A donor in a parabolic dot

The confinement has ω_x = 0.1, ω_y = 0.25 and ω_z = 2. In effective atomic units and without spin, H = ½p² + 0.005x² + 0.03125y² + 2z² − 1/r. Enclose E, the lowest level with odd parity under x → −x, even parity under y → −y and odd parity under z → −z, in the 3D continuum.

Bounds, including intermediate ones, are rounded outwards (lower ones down, upper ones up), and each ε up to which W ≥ 0 is proved is rounded down. Gaps and percentages come from the printed numbers.

Expanded, H = H₀ − 1/r with H₀ = ½p² + 0.005x² + 0.03125y² + 2z². Its normal modes have Ω = 0.1 along x, with one quantum of 0.1 for the odd parity; Ω = 0.25 along y; Ω = 2 along z, with one quantum of 2 for the odd parity. So its spectrum in the sector starts at E₀ = 3.275.

Dropping the harmonic terms leaves the Coulomb level n = 3, so E ≥ −1/18. Giving 0.085p² to the attraction puts its level n = 3 at −(1/18)/0.17. Then H₀ − 0.085p² starts at 3.275·√0.83 ≥ 2.9836. Together, E ≥ 2.6568. From above, the trial function r² e^(−λr) with nℓ, abs(m) = 3d, 1 has ⟨H⟩ = 0.5λ² − (1/3)λ + 12.0925/λ², and λ = 2.3 gives E ≤ 4.1643.

To prove E ≥ ε, show that H − ε has no negative eigenvalue. For a share t of the kinetic energy, write H − ε = [t(p² + λ²)/2 − 1/r] + W. The bracket is diagonal in the Sturmians, which are Coulomb functions with the common exponent λ and ⟨1/r⟩ = 1. Its entries are tλn − 1, with n = radial nodes + ℓ + 1, so only the first few are negative. If W ≥ 0, then W ≥ WP(PWP)⁻¹PW for any projector P (Aronszajn), and with P on a few Sturmians that leaves a finite matrix. For one function φ, with w = ⟨s, Wφ⟩ on each Sturmian s, the determinant changes sign, so that one negative eigenvalue is lifted, if ⟨φ, Wφ⟩ + Σw²/(tλn − 1) < 0. Sturmians left out of a table have w = 0.

Take t = 0.11, λ = 2.5 and ε = 2.74. Then H₀ − 0.055p² starts at 3.275·√0.89 ≥ 3.0896. That is at least ε + tλ²/2 = 3.08375, so W ≥ 0. For the single Sturmian φ with nℓ, abs(m) = 3d, 1,
  Wφ = [6.675/r − 5.865 + 0.005x² + 0.03125y² + 2z²]φ.
The table has each operator's element between s and φ at λ = 1. By scaling, w is their sum with the weights −5.865/2.5 = −2.346, 0.005/2.5³ = 0.00032, 0.03125/2.5³ = 0.002 and 2/2.5³ = 0.128, plus 6.675 for s = φ.
s (nℓ, abs(m)) | overlap | x² | y² | z² | w | tλn − 1 | w²/(tλn − 1)
3d, 1 | 3 | 18 | 6 | 18 | 1.959 | −0.175 | −21.93
4d, 1 | −√6/2 | −9√6 | −3√6 | −9√6 | 0.02969 | 0.1 | 0.0088
5d, 1 | 0 | 18√21/7 | 6√21/7 | 18√21/7 | 1.520 | 0.375 | 6.161
5g, 3 | 0 | 15√2/2 | −15√2/2 | 0 | −0.01782 | 0.375 | 8.5e-4
5g, 1 | 0 | −45√14/14 | −15√14/14 | 30√14/7 | 2.041 | 0.375 | 11.11
6d, 1 | 0 | −9√14/14 | −3√14/14 | −9√14/14 | −0.3103 | 0.65 | 0.1481
6g, 3 | 0 | −3√5/2 | 3√5/2 | 0 | 0.005635 | 0.65 | 4.9e-5
6g, 1 | 0 | 9√35/14 | 3√35/14 | −6√35/7 | −0.6453 | 0.65 | 0.6406
The last column and ⟨φ, Wφ⟩ = 1.959 add up to −1.9 < 0. That lifts the bracket's only negative entry, so E ≥ 2.74.

Now P takes all Sturmians with n ≤ N. The upper bound is Rayleigh–Ritz's in the same shells, with its own λ, and both are checked in interval arithmetic.
N | functions | λ | t | lower | upper | gap/binding | seconds, given λ
3 | 1 | 2.6 | 0.103 | 2.75 | 4.2 | 4.2 | 0.02
4 | 2 | 2.1 | 0.13 | 2.76 | 4.0 | 3.6 | 0.01
5 | 5 | 2.8 | 0.081 | 2.82 | 3.39 | 1.6 | 0.02
7 | 14 | 2.8 | 0.075 | 2.855 | 3.13 | 0.79 | 0.02
9 | 30 | 2.5 | 0.082 | 2.881 | 3.03 | 0.43 | 0.03
12 | 70 | 3 | 0.059 | 2.905 | 2.974 | 0.20 | 0.04
16 | 168 | 4 | 0.037 | 2.9178 | 2.938 | 0.058 | 0.1
22 | 440 | 4 | 0.0363 | 2.9243 | 2.9265 | 0.0063 | 2
The binding energy obeys 0.3485 ≤ E₀ − E ≤ 0.3507, and relative gaps use its lower end. The earlier lower bounds fall short of the best upper one by 856% (free atom), 77% (shared kinetic energy) and 54% (one-function projection).

Keeping only the lowest angular momenta, at N = 16 and the same λ, with t searched afresh:
max ℓ | its weight in ψ at N = 22 (uncertified) | lower | upper
2 | 0.4395 | 2.73 | 3.90
4 | 0.3065 | 2.82 | 3.33
6 | 0.1499 | 2.869 | 3.12
8 | 0.0640 | 2.892 | 3.019
10 | 0.0255 | 2.905 | 2.973

At N = 16 and λ = 4, a small t leaves more Sturmians with tλn < 1, and a large t makes W ≥ 0 fail sooner:
t | 1/(tλ) | W ≥ 0 is proved up to ε = | lower
0.004 | 62.5 | 3.2364 | none found
0.009 | 27.8 | 3.1882 | none found
0.02 | 12.5 | 3.0820 | 2.70
0.037 | 6.76 | 2.9178 | 2.9178
0.073 | 3.42 | 2.5691 | 2.569

The best Ritz function's moments (uncertified), with the first trial's in brackets, are ⟨1/r⟩ ≈ 0.415 (0.767), ⟨x²⟩ ≈ 6.72 (1.13), ⟨y²⟩ ≈ 1.50 (0.378) and ⟨z²⟩ ≈ 0.743 (1.13).

Other levels, bounded the same way:
sector | level | lower | upper | level − E ≥ | ≤
even in x, even in y, even in z | 1 | 0.17343 | 0.17344 | −2.75307 | −2.75086
even in x, even in y, odd in z | 1 | 2.50897 | 2.50906 | −0.41753 | −0.41524
odd in x, even in y, even in z | 1 | 0.89130 | 0.89220 | −2.03520 | −2.03210

Varying a factor on the confining frequencies:
factor | E₀ | binding at least | at most
0.3 | 0.9825 | 0.21944 | 0.21969
0.7 | 2.2925 | 0.3016 | 0.3038
1 | 3.275 | 0.3485 | 0.3507
1.4 | 4.585 | 0.3972 | 0.4056